Bounds on the spin states of a dimer of face-sharing t₂g ions with two electrons

The cluster has six orbitals and two electrons, with model parameters in eV:
- ions A and B: orbitals a, e and e′ at ε = 0, with a raised by 1; U = 2, J = 0.3
Each atom has Σ εᵢnᵢ + U Σ nᵢ↑nᵢ↓, plus Kanamori's (U − 5J/2)nᵢnⱼ − 2J Sᵢ·Sⱼ + J(c†ᵢ↑c†ᵢ↓cⱼ↓cⱼ↑ + h.c.) for each pair of its orbitals. The hopping −t Σσ (c†ᵢσ cⱼσ + h.c.) has t = 0.8 for A(a)–B(a); t = −0.2 for A(e)–B(e) and A(e′)–B(e′).

E(S) is this finite model's lowest energy with total spin S. Which spin is lowest, and how much of the Hilbert space does a proof need?

Bounds are rounded outwards (lower ones down, upper ones up, after a tiny safety margin that can shift even round values). Unless stated otherwise, differences and percentages come from the printed numbers, and those marked ≤ are rounded up.

Write n(s) for an atom with n electrons and spin s. The atomic multiplets used below are
- A and B: 0(0) at 0; 1(1/2) at 0 and 1; 2(1) at 1.1; 2(0) at 1.7, 2.2 and 4.1

Sort the states of spin S into classes by the multiplet on each atom, merging classes that differ by a symmetry of the bond pattern. If a state's parts have lengths xₖ, then ⟨H⟩ ≥ Σ fₖxₖ² − 2Σ τₖₗxₖxₗ, where fₖ is class k's atomic energy and τₖₗ, for l < k, is the norm of the hopping between two classes. So this comparison matrix's lowest eigenvalue bounds E(S) from below. H also conserves the parity of the electron count in each of {A(a), B(a)}, {A(e), B(e)} and {A(e′), B(e′)}, so each parity sector can have its own matrix, and E(S) is at least the least of their bounds. Numerically a lowest state lies in (even, even, even) for S = 0 and (even, odd, odd) for S = 1. There the matrix has five classes for S = 0 and two classes for S = 1.

class | A B | f | τ to earlier rows, S = 0 | τ to earlier rows, S = 1 | x² at the bound, S = 1 | true weight
1 | 1(1/2) 1(1/2) | 0 | – | – | 0.904 | 0.904
2 | 2(1) 0(0) | 1.1 | no such state | 0.400 to 1 | 0.096 | 0.096
3 | 2(0) 0(0) | 1.7 | 0.400 to 1 | no such state | – | –
4 | 1(1/2) 1(1/2) | 2 | – | no such state | – | –
5 | 2(0) 0(0) | 2.2 | 0.389 to 1, 0.367 to 4 | no such state | – | –
6 | 2(0) 0(0) | 4.1 | 0.0918 to 1, 1.56 to 4 | no such state | – | –

With their entries unrounded, the matrices' lowest eigenvalues are at least −0.1582 and −0.1301. Next, keep all states below a cut in f. Alone they give an upper bound. Keeping their coupling to the rest, whose own block is replaced by floors from its comparison matrix, gives a lower bound. For S = 1 the cuts keep 4 and 15 of 15 states. The last row is a verified diagonalization, and the others took 0.05 s in all.

method | E(0) | E(1)
classes by charge alone | ≥ −0.962 | ≥ −0.592
classes by multiplet | ≥ −0.159 | ≥ −0.131
classes by multiplet and parity | ≥ −0.159 | ≥ −0.131
cut at 1 eV | [−0.159, 0.001] | [−0.131, 0.001]
cut at 3 eV | [−0.090, −0.089] | [−0.131, −0.130]
all states | [−0.0895, −0.0894] | [−0.1301, −0.1300]

For S = 1 the multiplet bound in the sector shown is tight to 10⁻⁶ eV before rounding. The ground state is a triplet, and the singlet is 40.5 to 40.7 meV higher. Given its upper bound, the rows down to the cut at 3 eV already exclude the other spin shown. Comparing the bounds by multiplet and parity with each other would wrongly favour S = 0.

With every hopping scaled, the bound by multiplet and parity and a numerical eigenvector give these brackets.

factor | E(0) | E(1) | width/|E(1)|
0.25 | [−0.0103, −0.0058] | [−0.00902, −0.00901] | ≤0.12%
0.5 | [−0.041, −0.023] | [−0.03524, −0.03523] | ≤0.03%
1.5 | [−0.353, −0.190] | [−0.26395, −0.26394] | ≤0.01%
2 | [−0.693, −0.408] | [−0.52425, −0.52424] | ≤0.01%